Temple and Schur bounds for Mn₃ as a triangle

All 3 sites are Mn²⁺ (s = 5/2). H = Σ J Sᵢ·Sⱼ over 3 bonds (model values, cm⁻¹):
J = 7 on 1–2
J = 4 on 1–3
J = 3 on 2–3
Bound E(S), the lowest energy of total spin S, and find the ground state's spin.

Bounds are rounded outwards (lower ones down, upper ones up), and the squared elements w and the terms of Schur's sum are rounded up. Errors and differences come from the printed numbers.

With S(…) summing spins, H is H₀ = 7 S₁·S₂ + 3 S(1,2)·S₃ plus V = S₁·S₃. If S(1,2) has spin a, H₀ has Kambe's levels ε = 2 a(a+1) + 1.5 S(S+1) − 74.375. Also S₁·S₃ ≥ −(5/2)×(5/2 + 1) = −8.75.

By Weyl, a sector's nth level is at least its nth ε − 8.75; ρ is this bound for n = 2. Its first Kambe state has ⟨H⟩ = η ≥ E, where each bond of V adds J × projection factors × the dot product of the groups it joins. V's squared elements w to other states follow from 6j symbols, and only nonzero ones are listed. Temple gives E ≥ η − Σw/(ρ − η) if η < ρ. The Schur complement gives E ≥ L if L < ρ and Σ w/(ε − 8.75 − L) ≤ η − L.

S = 3/2, 4 multiplets: a = 1 at ε = −64.75, 2 at −56.75, 3 at −44.75, 4 at −28.75.
  η = −64.75 + 1×(1/2)×(−7/2) = −66.5, and ρ = −65.5.
  To a = 2 at −56.75: w = 42/5 = 8.4
  Temple: E ≥ −66.5 − 8.4/1 ≥ −74.90, worse than Weyl's −73.5.
  Schur: L = −68.95 works, as 8.4/3.45 ≤ 2.4348 ≤ 2.45.

S = 1/2, 2 multiplets: a = 2 at ε = −61.25, 3 at −49.25.
  η = −61.25 + 1×(1/2)×(−7) = −64.75, and ρ = −58.
  To a = 3 at −49.25: w = 27/16 = 1.6875
  Temple: E ≥ −64.75 − 1.6875/6.75 ≥ −65.00.
  Schur: L = −65 works, as 1.6875/7 ≤ 0.242 ≤ 0.25.

S = 5/2, 6 multiplets: a = 0 at ε = −61.25, 1 at −57.25, 2 at −49.25, 3 at −37.25, …
  η = −61.25 + 0 = −61.25, and ρ = −66.
  To a = 1 at −57.25: w < 25.53
  Temple fails, as η ≥ ρ.
  Schur: L = −69.21 works, as 25.53/3.21 ≤ 7.954 ≤ 7.96.

Diagonalization certifies −67.58384 ≤ E(3/2) ≤ −67.58383. Errors from that upper end, relative to η − E ≈ −66.5 + 67.58383 = 1.08383, with Schur and Ritz keeping the lowest Kambe states exactly:
  Weyl: ≥ −73.5 (546%)
  Temple: ≥ −74.90 (675%)
  1 state: ≥ −68.95 (126%), ≤ −66.5 (100%)
  2 states: ≥ −67.597 (1.2%), ≤ −67.544 (3.7%)
  3 states: ≥ −67.58385 (<0.01%), ≤ −67.58365 (0.017%)
Second-order perturbation theory, −66.5 − 8.4/8 ≈ −67.550, is too high by 3.1% of η − E.

For other spins Weyl gives E(7/2) ≥ −55.5 from a = 1, E(9/2) ≥ −34 from a = 2, E(11/2) ≥ −5.5 from a = 3, and no less for the rest. That leaves S = 3/2 and 5/2 open. With every sector diagonalized, E(3/2) ≤ −67.58383 and any other spin has E ≥ −65.287, so 3/2 is lowest, by at least 2.29683 cm⁻¹.